Choosing moments to bound the energy of an eight-site piece of the triangular lattice in the Hubbard model

The sites, with one orbital each, lie on a triangular grid:

 1   2   3
   4   5   6   7
             8

The 12 nearest-neighbour bonds are 1–2–3, 4–5–6–7–8, 1–4, 2–4, 2–5, 3–5, 3–6 and 6–8. The Hamiltonian is H = −t Σ hᵢⱼ + Σ εᵢnᵢ + U Σ nᵢ↑nᵢ↓, where hᵢⱼ = Σσ (c†ᵢσ cⱼσ + h.c.) hops along a bond. Here t = 1 and U = 8, so energies are in units of t. The site energy εᵢ is 3 on sites 7 and 8, and 0 elsewhere.

E₀ is the lowest energy of this finite lattice model with six electrons. Which of 11 families of constraints raise a lower bound on it most?

Bounds are rounded outwards (lower ones down, upper ones up). Unless stated otherwise, gaps and percentages come from the printed numbers.

The one-electron levels are −3.217, −1.431, 0.129, 0.467, 1.529, 1.630, 2.894 and 4, so six free electrons close a shell below a gap of 0.338, at a total of −9.04. With the interaction, the best determinant found, which breaks spin symmetry with |n↑ − n↓| up to 0.94, gives E₀ ≤ −2.4294, and a Lanczos vector of spin 0 over 3136 determinants gives E₀ ≤ −3.7882. Their difference, 1.3588, serves as the correlation energy.

A ground state makes the matrix ⟨A†B⟩ positive semidefinite for A, B in any list of operators, and has ⟨A†(Σnᵢ − 6)⟩ = 0, so the least ⟨H⟩ under these conditions is a lower bound. The first list has 1, cᵢσ, nᵢ, nᵢ↑nᵢ↓, cᵢ↑cᵢ↓, the spins Sᵢ and their adjoints. Averaging over spin rotations and the symmetry (7↔8) leaves 167 unknown moments, and the bound is −8.7429. No state has the optimal moments found. They make site 6 empty, single and double with probabilities p₀ = 0.000, p₁ = 1.000 and p₂ = 0.000, for which Cauchy–Schwarz limits √(⟨h₃₆⟩² + ⟨h₅₆⟩² + ⟨h₆₇⟩² + ⟨h₆₈⟩²) to √(8p₁)(√p₀ + √p₂) = 0.00, yet they have √(0.312² + 1.141² + 0.959² + 0.959²) = 1.80.

At site 3 the equations of motion are
  [c₃↑, H] = −c₂↑ − c₅↑ − c₆↑ + 8n₃↓c₃↑,
  [n₃↓c₃↑, H] = 8n₃↓c₃↑ − (n₃↓c₂↑ − S⁻₃c₂↓ + c†₂↓c₃↑c₃↓) − (n₃↓c₅↑ − S⁻₃c₅↓ + c†₅↓c₃↑c₃↓) − (n₃↓c₆↑ − S⁻₃c₆↓ + c†₆↓c₃↑c₃↓).
They suggest some of these 11 candidates, each taken together with adjoints, spin-rotated images and i ↔ j:
- Hubbard operators: nᵢ↓cᵢ↑ on the 8 sites
- bond hops: c†ᵢσ cⱼσ′ on the 12 bonds
- spin-dressed electrons: Sᶻᵢcⱼ↑ + S⁻ᵢcⱼ↓ on the 12 bonds
- charge-dressed electrons: nᵢcⱼ↑ on the 12 bonds
- pair-dressed holes: c†ⱼ↓cᵢ↑cᵢ↓ on the 12 bonds
- exchange operators: Sᵢ·Sⱼ on the 12 bonds
- spin-dressed Hubbard operators: Sᶻᵢ(nⱼ↓ − ½)cⱼ↑ + S⁻ᵢ(nⱼ↑ − ½)cⱼ↓ on the 12 bonds
- distant charge dressings: nᵢcₖ↑ on the 9 pairs i, k two bonds apart
- distant pairs: cᵢσ cₖσ′ on the 9 pairs i, k two bonds apart
- two-site density matrices: ρ ⪰ 0 on the 12 bonds
- three-site density matrices: ρ ⪰ 0 on the 17 connected triples

Each round tries every candidate left. The table gives the share of the remaining gap that it closes, and the best is kept. A row ends when its family is kept. We stop after six rounds. Figures for sets whose bounds aren't printed use unrounded values.

candidate | round 1 | round 2 | round 3 | round 4 | round 5 | round 6
Hubbard operators | 77%
bond hops | 69% | 23% | 13% | 0.3% | 0% | 0%
spin-dressed electrons | 0% | 65%
charge-dressed electrons | 33% | 29% | 26% | 18% | 16%
pair-dressed holes | 36% | 9% | 19% | 22% | 14% | 17%
exchange operators | 0% | 0% | 1% | 0% | 0% | 0%
spin-dressed Hubbard operators | 0% | 32% | 40% | 50%
distant charge dressings | 1% | 3% | 6% | 7% | 7% | 14%
distant pairs | 2% | 0% | 11% | 0.1% | 0% | 0%
two-site density matrices | 38% | 16% | 10% | 0% | 0% | 0%
three-site density matrices | 68% | 53% | 40%

round | added | moments | largest block | seconds for the kept set | E₀ ≥ | gap/correlation energy
1 | Hubbard operators | 232 | 14 | 0.07 | −4.9510 | 86%
2 | spin-dressed electrons | 603 | 35 | 0.3 | −4.2001 | 30%
3 | three-site density matrices | 1418 | 35 | 1.9 | −4.0345 | 18%
4 | spin-dressed Hubbard operators | 1830 | 56 | 3.7 | −3.9108 | 9.0%
5 | charge-dressed electrons | 2444 | 77 | 8.8 | −3.8916 | 7.6%
6 | pair-dressed holes | 3272 | 98 | 19 | −3.8742 | 6.3%

The spin-dressed electrons work together with the Hubbard operators: they raise the bound by under 0.001 in round 1, but by 0.7509 in round 2. Once the Hubbard operators are in, the gain from bond hops falls from 3.430 to 0.265. Leaving one family out of the final set multiplies its gap by 5.0 (Hubbard operators), 2.9 (spin-dressed electrons), 1.81 (three-site density matrices), 1.77 (spin-dressed Hubbard operators), 1.22 (charge-dressed electrons) and 1.20 (pair-dressed holes).

Here are some uncertified moments of the optima found, beside the symmetry-averaged trial state's. Spin correlations are left out where the energy needn't fix them yet.

moment | round 1 | round 2 | round 6 | trial state
⟨n₁⟩ | 0.931 | 0.924 | 0.916 | 0.901
⟨n₂⟩ | 0.902 | 0.784 | 0.753 | 0.717
⟨n₃⟩ | 0.918 | 0.869 | 0.847 | 0.835
⟨n₄⟩ | 0.886 | 0.866 | 0.858 | 0.852
⟨n₅⟩ | 0.872 | 0.819 | 0.793 | 0.781
⟨n₁↑n₁↓⟩ | 0.029 | 0.026 | 0.027 | 0.026
⟨n₂↑n₂↓⟩ | 0.046 | 0.033 | 0.035 | 0.033
⟨n₃↑n₃↓⟩ | 0.034 | 0.031 | 0.031 | 0.030
⟨n₄↑n₄↓⟩ | 0.035 | 0.031 | 0.032 | 0.032
⟨n₅↑n₅↓⟩ | 0.038 | 0.034 | 0.035 | 0.033
⟨h₁₂⟩ | 0.751 | 0.659 | 0.578 | 0.518
⟨h₁₄⟩ | 0.804 | 0.715 | 0.767 | 0.871
⟨h₂₃⟩ | 0.678 | 0.686 | 0.661 | 0.637
⟨h₂₄⟩ | 0.659 | 0.718 | 0.746 | 0.784
⟨h₂₅⟩ | 0.589 | 0.693 | 0.760 | 0.848
⟨S₁·S₂⟩ | – | −0.188 | −0.109 | −0.014
⟨S₁·S₄⟩ | – | −0.339 | −0.369 | −0.455
⟨S₂·S₃⟩ | – | −0.123 | −0.095 | −0.056
⟨S₂·S₄⟩ | – | −0.142 | −0.147 | −0.163

The mean occupations per one-electron orbital, each rounded on its own, are:

level | round 1 | round 2 | round 6 | trial state
−3.217 | 1.864 | 1.741 | 1.742 | 1.735
−1.431 | 1.578 | 1.587 | 1.584 | 1.583
0.129 | 1.057 | 1.255 | 1.348 | 1.463
0.467 | 0.822 | 0.810 | 0.630 | 0.477
1.529 | 0.390 | 0.173 | 0.163 | 0.161
1.630 | 0.206 | 0.160 | 0.209 | 0.235
2.894 | 0.082 | 0.261 | 0.299 | 0.316
4.000 | 0.000 | 0.014 | 0.026 | 0.031

With the multipliers checked in interval arithmetic, the families kept give −3.8742 ≤ E₀ ≤ −3.7882. For other values of U, here is the bracket with the first list and Hubbard operators, and the share of it that one more family closes.

U | −8 | −2 | 1 | 2 | 4 | 16
E₀ ≤ | −26.905 | −12.436 | −7.768 | −6.753 | −5.307 | −2.657
E₀ ≥ | −27.776 | −12.834 | −7.972 | −7.237 | −6.172 | −3.953
bond hops | 22% | 32% | 49% | 39% | 29% | 19%
spin-dressed electrons | 24% | 40% | 79% | 76% | 71% | 62%
charge-dressed electrons | 60% | 45% | 38% | 31% | 28% | 35%
pair-dressed holes | 29% | 24% | 20% | 14% | 11% | 8%
exchange operators | 0% | 0% | 0% | 0% | 0% | 0%
spin-dressed Hubbard operators | 21% | 15% | 23% | 22% | 25% | 41%
distant charge dressings | 6% | 13% | 14% | 8% | 4% | 5%
distant pairs | 0% | 0% | 0% | 0% | 0% | 0%
two-site density matrices | 11% | 4% | 2% | 5% | 9% | 24%
three-site density matrices | 59% | 44% | 54% | 53% | 51% | 60%